Spin-3/2 Ising model on the stretched triangular lattice, with J₁, J₂ and D

The infinite stretched triangular lattice consists of the integer points (x, y) with x + y even, with metric R² = x² + 5y². Each site has a doubled spin S = ±1 or ±3, and H = Σ J SᵢSⱼ + Σ D Sᵢ², counting each pair once, with couplings labelled by symmetry class.

class | R² | example | pairs per site
1 | 4 | (0,0) to (2,0) | 1
2 | 6 | (0,0) to (1,1) | 2

Bound the ground-state energy per site, E₀, for (J₁, J₂, D) = (2, 1, 2), (3, −2, 3) and (4, −2, −1).

With spatial averages Q = ⟨S²⟩ and C = ⟨SᵢSⱼ⟩, the energy per site is E = J₁C₁ + 2J₂C₂ + DQ. An inequality that holds in every state of a small cluster can be averaged over all the cluster's symmetry images. That makes it a linear constraint on these moments in any configuration, periodic or not. Below, a, b, c, … are the values on a cluster's sites, in order, and brackets give the classes of their pairs. Each step adds a constraint that the last optimum violates, and minimizes E again. The steps were picked from a wider search, with the final certificate known.

For (2, 1, 2), E = 2Q + 2C₁ + 2C₂. Term by term, E ≥ −34 at the moments (Q, C₁, C₂) = (1, −9, −9).
On the pair a (0,0), b (2,0) [in class 1], ⟨(a+b)²⟩ = 2Q + 2C₁, so L₁ = Q + C₁ ≥ 0. It was −8 at the last optimum; now linear programming gives E ≥ −18 at (1, −1, −9).
On the triangle a (0,0), b (2,0), c (1,1) [ab in class 1; ac, bc in 2], ⟨(2a+2b+c)²⟩ = 9Q + 8C₁ + 8C₂ ≥ 1, as the sum is odd, so L₂ = −1 + 9Q + 8C₁ + 8C₂ ≥ 0. It was −72; now E ≥ −2 at (9, −9, −1).
On the sites of L₂, ab + ac + bc ≥ −9 in all 4³ states, so L₃ = 9 + C₁ + 2C₂ ≥ 0. It was −2; now E ≥ −8/5 at (37/5, −37/5, −4/5).
On the sites of L₂, 3a² + 3b² + 6ab + 2ac + 2bc ≥ 0 in all 4³ states, so L₄ = 3Q + 3C₁ + 2C₂ ≥ 0. It was −8/5; now E ≥ −4/3 at (19/3, −5, −2).
On a cluster of 4 sites, optimized weights (not listed), checked on all 4⁴ states, give L₅ = 3 + 2Q + 2C₁ + 3C₂ ≥ 0. It was −1/3; now E ≥ −6/5 at (29/5, −23/5, −9/5).
The certificate is E + 6/5 = (2/5)L₄ + (2/5)L₅, in which no term is negative. From above, a search of periodic cells suggests S = −1 where x ≡ 0, 2 mod 10; S = +1 for 5, 7; S = −3 for 3, 6, 9; otherwise S = +3 (10-site cell). Per cell SᵢSⱼ sums to −46 over 10 and −36 over 20 pairs, which matches the optimum, so E₀ = −6/5.
Relative to the ordering energy (a uniformly random configuration’s energy minus this one’s), 10 + 6/5 = 56/5, the gap went 293%, 150%, 7.1%, 3.6%, 1.2%, 0, and dropping one constraint reopens it to 3.6% (L₄) or 1.2% (L₅). For general couplings the multipliers are D − J₁ on L₂, (11J₁ − 4J₂ − 8D)/5 on L₄ and (6J₁ + 6J₂ − 8D)/5 on L₅. Varying D alone, the proof holds for 2 ≤ D ≤ 9/4.

For (3, −2, 3), E = 3Q + 3C₁ − 4C₂. With L₁ to L₅, E ≥ −36 at (1, −1, 9).
On (0,0), (1,1) [in class 2], ⟨(a−b)²⟩ = 2Q − 2C₂, so L₆ = Q − C₂ ≥ 0. It was −8, but (9, −9, 9) still reaches −36.
On the sites of L₂, (a+b−c)² ≥ 1 gives L₇ = −1 + 3Q + 2C₁ − 4C₂ ≥ 0. It was −28; now E ≥ −8 at (9, −9, 2).
On the sites of L₂, (2a+2b−c)² ≥ 1 gives L₈ = −1 + 9Q + 8C₁ − 8C₂ ≥ 0. It was −8; now E ≥ −6 at (9, −7, 3).
On the sites of L₂, ab − ac − bc ≥ −9 in all 4³ states, so L₉ = 9 + C₁ − 2C₂ ≥ 0. It was −4; now E ≥ −4 at (19/3, −5, 2).
On a cluster of 4 sites, optimized weights (not listed), checked on all 4⁴ states, give L₁₀ = 3 + 2Q + 2C₁ − 3C₂ ≥ 0. It was −1/3; now E ≥ −26/7 at (47/7, −41/7, 11/7).
On the sites of L₂, 3a² + 3b² + 6ab − 2ac − 2bc ≥ 0 in all 4³ states, so L₁₁ = 3Q + 3C₁ − 2C₂ ≥ 0. It was −4/7; now E ≥ −18/5 at (29/5, −23/5, 9/5).
The certificate is E + 18/5 = (6/5)L₁₀ + (1/5)L₁₁. Take S = +3 where x ≡ 0 mod 5; S = −3 for 2, 3; otherwise S = +1 (5-site cell). Per cell SᵢSⱼ sums to −23 over 5 and 18 over 10 pairs, which matches the optimum, so E₀ = −18/5.
Relative to the ordering energy, 15 + 18/5 = 93/5, the gap went 174%, 174%, 24%, 13%, 2.2%, 0.61%, 0, and dropping one constraint reopens it to 2.2% (L₁₀) or 0.61% (L₁₁). For general couplings the multipliers are D − J₁ on L₇, (6J₁ − 6J₂ − 8D)/5 on L₁₀ and (J₁ + 4J₂ + 2D)/5 on L₁₁. Varying J₂ alone, the proof holds for −9/4 ≤ J₂ ≤ −1. Above −1 the structure is beaten by S = −3 where x − y ≡ 0 mod 4; otherwise S = +3 (2-site cell), with moments (9, −9, 0).

For (4, −2, −1), E = −Q + 4C₁ − 4C₂. With L₁ to L₁₁, E ≥ −45 at (9, −9, 0).
The certificate is E + 45 = 2L₉ + (9 − Q) + 2(9 + C₁). Take S = −3 where x − y ≡ 0 mod 4; otherwise S = +3 (2-site cell). Per cell SᵢSⱼ sums to −18 over 2 and 0 over 4 pairs, which matches the optimum, so E₀ = −45.
Relative to the ordering energy, −5 + 45 = 40, dropping one constraint reopens the gap to 6.0% (L₉). The simpler choice of S = −3 everywhere has moments (9, 9, 9), so the certificate's nonzero term is 9 + C₁ = 18, and it lies 2·18 = 36 above the lower bound.

The searches whose results were kept took 0.4 s.